Critical couplings of the well e^(−r) + 4r²e^(−4r), from Birman–Schwinger traces

In the continuum in three dimensions, H = −∇² − g v(r) (ħ = 1, mass ½), with v(r) = e^(−r) + 4r²e^(−4r). Bound states with ℓ = 0 appear at couplings g₁ < g₂ < …. Bound the first two from the sums Tₙ = Σⱼ gⱼ⁻ⁿ, then repeat for v multiplied by e^(−r) and for v multiplied by r.

Bounds are rounded outwards (lower ones down, upper ones up). Percentages come from the printed numbers.

At zero energy the reduced radial function obeys f″ = −g v f. Starting from f(∞) = 1, it is regular when the Jost function D(g) = f(0) vanishes. In f = Σ(−g)ⁿfₙ, with f₀ = 1, each fₙ₊₁ is v fₙ integrated twice from infinity. With D = Σ(−g)ⁿdₙ:

v f₀ = e^(−r) + 4r²e^(−4r)
f₁ = e^(−r) + (3/32 + r/4 + r²/4)e^(−4r)
d₁ = 1 + 3/32 = 35/32 = 1.09375
v f₁ = e^(−2r) + (3/32 + r/4 + 17r²/4)e^(−5r) + (3r²/8 + r³ + r⁴)e^(−8r)
f₂ = e^(−2r)/4 + (971/20000 + 73r/500 + 17r²/100)e^(−5r) + (57/32768 + 21r/2048 + 27r²/1024 + r³/32 + r⁴/64)e^(−8r)
d₂ = 1/4 + 971/20000 + 57/32768 = 6149929/20480000 ≈ 0.3002895
d₃ ≈ 0.03656681, d₄ ≈ 0.002501144, d₅ ≈ 0.0001093947

Decimals are shown rounded, and later steps use unrounded values. D is the determinant Π(1 − g/gⱼ) of a positive kernel, so T₁ = d₁, T₂ = d₁T₁ − 2d₂, and so on by Newton's identities:

T₂ = 1225/1024 − 6149929/10240000 = 6100071/10240000 ≈ 0.5957101
T₃ = 42700497/65536000 − 43049503/131072000 + 283015064143/2579890176000 ≈ 0.4328167
T₄ ≈ 0.4733932 − 0.1788855 + 0.03999495 − 0.01000457 ≈ 0.3244981
T₅ ≈ 0.2445441

Positivity means Tₙ^(−1/n) < g₁ < Tₙ₋₁/Tₙ. By Bonferroni's inequalities, the first zero of D cut off at order n is a lower bound for odd n and an upper one for even n. A validated node count gives 1.3254157 < g₁ < 1.3254158, and brackets give each printed bound's relative error, from the middle of that interval.

n | Tₙ^(−1/n) | Tₙ₋₁/Tₙ | zero at order n
1 | 0.91 (31%) | none | 0.91 (31%)
2 | 1.295 (2.3%) | 1.84 (39%) | none
3 | 1.3220 (0.26%) | 1.377 (3.9%) | 1.310 (1.2%)
4 | 1.32494 (0.036%) | 1.3339 (0.64%) | 1.32634 (0.070%)
5 | 1.325343 (0.0055%) | 1.3270 (0.12%) | 1.325378 (0.0028%)

Four traces also define a 2×2 Ritz problem, (T₁ − gT₂)(T₃ − gT₄) = (T₂ − gT₃)², or g² − 16.24464g + 19.83136 = 0. Its roots G₁ ≈ 1.329624 and G₂ ≈ 14.915 give g₁ ≤ 1.3297, 2.0 times closer than T₃/T₄, and g₂ ≤ 14.92. Taking G₂⁻⁴ ≈ 0.0000202 out of T₄ raises that trace's bound from 1.324942 to g₁ ≥ 1.324962, which removes 4.2% of its error. Taking G₁⁻² ≈ 0.56564 out of T₂ gives g₂ ≥ 5.76, which is 16% below the node count's g₂ ≈ 6.8637.

For v multiplied by e^(−r):
v f₀ = e^(−2r) + 4r²e^(−5r)
f₁ = e^(−2r)/4 + (24/625 + 16r/125 + 4r²/25)e^(−5r)
d₁ = 1/4 + 24/625 = 721/2500 = 0.2884
v f₁ = e^(−4r)/4 + (24/625 + 16r/125 + 29r²/25)e^(−7r) + (96r²/625 + 64r³/125 + 16r⁴/25)e^(−10r)
f₂ = e^(−4r)/64 + (6646/1500625 + 692r/42875 + 29r²/1225)e^(−7r) + (114/390625 + 168r/78125 + 108r²/15625 + 32r³/3125 + 4r⁴/625)e^(−10r)
d₂ = 1/64 + 6646/1500625 + 114/390625 ≈ 0.02034566
d₃ ≈ 0.0006356326, d₄ ≈ 0.00001115967
T₂ = 519841/6250000 − 1221248321/30012500000 ≈ 0.04248324
T₃ ≈ 0.012252166 − 0.005867689 + 0.001906898 ≈ 0.008291375
T₄ ≈ 0.0023912325 − 0.0008643496 + 0.0001833164 − 0.0000446387 ≈ 0.001665561
Then g² − 63.68495g + 291.5250 = 0, so 4.9501 ≤ g₁ ≤ 4.965 and, from T₂, 22.8 ≤ g₂ ≤ 58.8.

For v multiplied by r:
v f₀ = r e^(−r) + 4r³e^(−4r)
f₁ = (2 + r)e^(−r) + (3/32 + 9r/32 + 3r²/8 + r³/4)e^(−4r)
d₁ = 2 + 3/32 = 67/32 = 2.09375
v f₁ = (2r + r²)e^(−2r) + (3r/32 + 9r²/32 + 67r³/8 + 17r⁴/4)e^(−5r) + (3r³/8 + 9r⁴/8 + 3r⁵/2 + r⁶)e^(−8r)
f₂ = (7/8 + r + r²/4)e^(−2r) + (2529/25000 + 38451r/100000 + 13161r²/20000 + 607r³/1000 + 17r⁴/100)e^(−5r) + (1683/1048576 + 171r/16384 + 1053r²/32768 + 123r³/2048 + 141r⁴/2048 + 3r⁵/64 + r⁶/64)e^(−8r)
d₂ = 7/8 + 2529/25000 + 1683/1048576 ≈ 0.9777650
d₃ ≈ 0.1953214, d₄ ≈ 0.02153190
T₂ = 4489/1024 − 3203940463/1638400000 ≈ 2.428259
T₃ ≈ 5.0841673 − 2.0471955 + 0.5859642 ≈ 3.622936
T₄ ≈ 7.585522 − 2.374267 + 0.4089542 − 0.08612759 ≈ 5.534082
Then g² − 8.926026g + 5.404720 = 0, so 0.65199 ≤ g₁ ≤ 0.6534 and, from T₂, 3.42 ≤ g₂ ≤ 8.28.

In these two cases node counts give g₁ ≈ 4.9515 and 0.65210, and g₂ ≈ 27.205 and 3.9964, so g₂/g₁ goes from 5.18 to 5.49 and 6.13. Bargmann's 1/T₁ now falls short of g₁ by 30% and 27%, and T₂^(−1/2) by 2.0% and 1.6%.